A lower bound worked in full for ClSiO, (3e, 3o)

The model geometry is Cs, with these bond lengths in Å: Si–O 1.54; Si–Cl 2.07. Angle: Cl–Si–O 125°. H is the Coulomb Hamiltonian of 3 electrons in the 3 natural orbitals of a ²A′ CASSCF/cc-pVDZ solution, with 18 inner orbitals (15 a′, 3 a″) kept full.

Orbitals (Cs labels; main atomic weights):
1 (a″): π(Si–O); O 2p 76%, Si 3p 22%
2 (a′): σ*(Si–O, Si–Cl); Si 3s 42%, Si 3p 35%
3 (a″): π*(Si–O); Si 3p 62%, O 2p 23%, non-valence 12%

With E_pq = Σ_σ a†_pσ a_qσ, and leaving out the constant energy of the nuclei and inner orbitals, H = Σ h_pq E_pq + ½ Σ (pq|rs)(E_pq E_rs − δ_qr E_ps). The integrals below, rounded to whole millihartrees (mEh), define this finite model, whose lower bounds say nothing about the continuum. Those not related to them by permutation symmetry are zero.
h₁₁ = −1325, h₂₂ = −997, h₃₃ = −845, h₁₃ = −175
(11|11) = 575, (22|22) = 417, (33|33) = 465, (11|22) = 290, (11|33) = 492, (22|33) = 318
(12|12) = 10, (13|13) = 157, (23|23) = 26
(11|13) = 170, (12|23) = −10, (13|22) = −13, (13|33) = 113

Enclose its lowest doublet energy E by a trial state and a certificate short enough to check.

Energy bounds are rounded outwards (lower ones down, upper ones up), and floors on eigenvalues and the certificate's constant are rounded down. Gaps come from the printed energies.

The determinant Φ with occupations |210⟩ has E₀ = 2h₁₁ + h₂₂ + (11|11) + 2(11|22) − (12|12) = −2502. These orthogonal functions have its spin:
E₃₁²Φ/2, with coupling to Φ (13|13) = 157, lies −2h₁₁ + 2h₃₃ − (11|11) + (33|33) − 2(11|22) + 2(22|33) + (12|12) − (23|23) = 890 above it
E₃₂E₂₁Φ, with squared norm 2 and coupling to Φ h₁₃ + (11|13) + (12|23) + (13|22) = −28
On Φ and these, H − E₀ has the lower triangle [0; 157, 890; −28, −55, 755]. The coefficients 1, −0.17, 0.02 give E ≤ −2502 − 28.103/1.0297 ≤ −2529.29. Full CI, which is numerically exact, gives E ≤ −2529.502, so the correlation energy E₀ − E is 27.502 mEh.

On 3 electrons, H is a sum over pairs of K = (h + h′)/2 + v, where h and h′ act on the pair's two electrons and v is their repulsion. A doublet has on average 1.5 singlet and 1.5 triplet pairs. Each costs at least K's lowest eigenvalue for its spin (the D condition). The normalized pair 11 has 2×(−1325)/2 + 575 = −750.0, and 12 has (−1325 − 997)/2 + 290 ± 10. Here are K's blocks, as rounded lower triangles, each with a floor on its eigenvalues that was proved by exact elimination.
Singlet 11, 13, 22, 33: [−750.0; 116.7, −436.0; 10.0, −14.1, −580.0; 157.0, 36.1, 26.0, −380.0] ≥ −832.3
Singlet 12, 23: [−861.0; −110.5, −577.0] ≥ −899.0
Triplet 12, 23: [−881.0; 90.5, −629.0] ≥ −910.2
Triplet 13: −750.0
So E ≥ −1.5×899.0 − 1.5×910.2 = −2713.8, a gap of 670% of the correlation energy.

Holes give the Q condition. The full shell has the Fock elements F₁₁ = −1325 + 575 + 2×290 − 10 + 2×492 − 157 = 647, F₂₂ = −997 + 417 + 2×290 − 10 + 2×318 − 26 = 600, F₃₃ = −845 + 465 + 2×492 − 157 + 2×318 − 26 = 1057 and F₁₃ = 92, and the energy tr(h + F) = −863. Its 3 holes have −F for h and the same repulsion, and form 1.5 singlet and 1.5 triplet pairs.
Singlet 11, 13, 22, 33: [−72.0; 175.4, −203.0; 10.0, −14.1, −183.0; 157.0, 94.8, 26.0, −592.0] ≥ −642.3
Singlet 12, 23: [−323.5; −69.0, −484.5] ≥ −510.1
Triplet 12, 23: [−343.5; 49.0, −536.5] ≥ −548.3
Triplet 13: −517.0
So E ≥ −863 − 1.5×642.3 − 1.5×548.3 = −2648.9, a gap of 434%.

Subtracting squares first does better. Let γ_pq = ⟨E_pq⟩ and Γ_pq,rs = Σ_στ ⟨a†_pσ a†_qτ a_sτ a_rσ⟩ = Γ_qp,sr = Γ_rs,pq in a real state, so that ⟨H⟩ = Σ h_pq γ_pq + ½ Σ (pr|qs) Γ_pq,rs. ‖B‖² is ⟨B†B⟩ summed over any spin components, P†_pq = a†_p↑a†_q↓ + a†_q↑a†_p↓ (one term if p = q), and σ_pq = a†_p σ a_q with Pauli's matrices.
s₁ = ‖P†₁₁ + 0.99P†₁₃ + 0.18P†₃₃‖² = 2.9926 − 1.9801γ₁₁ − 1.0125γ₃₃ − 2.3364γ₁₃ + 0.5Γ₁₁,₁₁ + 0.9801Γ₁₃,₁₃ + 0.9801Γ₁₃,₃₁ + 0.0162Γ₃₃,₃₃ + 1.98Γ₁₁,₁₃ + 0.18Γ₁₁,₃₃ + 0.3564Γ₁₃,₃₃
s₂ = ‖P†₂₂ + 0.03P†₁₁‖² = 1.0009 − 0.0009γ₁₁ − γ₂₂ + 0.00045Γ₁₁,₁₁ + 0.5Γ₂₂,₂₂ + 0.03Γ₁₁,₂₂
s₃ = ‖σ₁₃ − 0.29σ₃₃ − 0.17σ₃₁ + 0.05σ₂₂‖² = 0.0867γ₁₁ + 0.0075γ₂₂ + 3.2523γ₃₃ + 0.2958γ₁₃ − 2.0578Γ₁₃,₁₃ − 1.0289Γ₁₃,₃₁ − 0.0075Γ₂₂,₂₂ + 0.029Γ₂₃,₂₃ + 0.058Γ₂₃,₃₂ − 0.2523Γ₃₃,₃₃ + 1.02Γ₁₁,₃₃ − 0.166Γ₁₂,₂₃ − 0.083Γ₁₂,₃₂ + 1.4442Γ₁₃,₃₃

In ⟨H⟩ − 176.1s₁ − 203.9s₂ − 107.3s₃, these coefficients change:
constant: −2.9926×176.1 − 1.0009×203.9 ≥ −731.09
γ₁₁: −1325 + 1.9801×176.1 + 0.0009×203.9 − 0.0867×107.3 ≈ −985.42
γ₂₂: −997 + 203.9 − 0.0075×107.3 ≈ −793.9
γ₃₃: −845 + 1.0125×176.1 − 3.2523×107.3 ≈ −1015.67
γ₁₃: −350 + 2.3364×176.1 − 0.2958×107.3 ≈ 29.7
Γ₁₁,₁₁: 287.5 − 0.5×176.1 − 0.00045×203.9 ≈ 199.36
Γ₁₃,₁₃: 492 − 0.9801×176.1 + 2.0578×107.3 ≈ 540.21
Γ₁₃,₃₁: 157 − 0.9801×176.1 + 1.0289×107.3 ≈ 94.81
Γ₂₂,₂₂: 208.5 − 0.5×203.9 + 0.0075×107.3 ≈ 107.35
Γ₂₃,₂₃: 318 − 0.029×107.3 ≈ 314.89
Γ₂₃,₃₂: 26 − 0.058×107.3 ≈ 19.78
Γ₃₃,₃₃: 232.5 − 0.0162×176.1 + 0.2523×107.3 ≈ 256.72
Γ₁₁,₁₃: 340 − 1.98×176.1 ≈ −8.68
Γ₁₁,₂₂: 10 − 0.03×203.9 ≈ 3.88
Γ₁₁,₃₃: 157 − 0.18×176.1 − 1.02×107.3 ≈ 15.86
Γ₁₂,₂₃: −20 + 0.166×107.3 ≈ −2.19
Γ₁₂,₃₂: −26 + 0.083×107.3 ≈ −17.09
Γ₁₃,₃₃: 226 − 0.3564×176.1 − 1.4442×107.3 ≈ 8.28
Sharing each, unrounded, among its equal moments gives new integrals, and a new K.
Singlet 11, 13, 22, 33: [−586.71; 4.36, −365.54; 3.88, −14.14, −579.20; 15.86, 16.35, 26.00, −502.23] ≥ −589.94
Singlet 12, 23: [−589.66; −2.22, −570.12] ≥ −589.92
Triplet 12, 23: [−609.66; 0.03, −609.68] ≥ −609.71
Triplet 13: at least −555.15
So E ≥ −731.09 − 1.5×589.94 − 1.5×609.71 ≥ −2530.57, a gap of 3.9%, and with the short trial state −2530.57 ≤ E ≤ −2529.29.

What each square buys, with the weights optimized afresh each time:
square | E ≥ with those up to it | E ≥ with all but it
s₁ | −2618.5 | −2646.8
s₂ | −2550.1 | −2618.5
s₃ | −2530.5 | −2550.1

A semidefinite program over all squares of aa, a†a† and a†a (DQG) certifies −2530.024 (a gap of 1.9%, in 0.02 s). Adding T1 and T2′, the sums of two squares of cubic operators whose three-electron terms cancel, gives −2529.503 (exact but for rounding).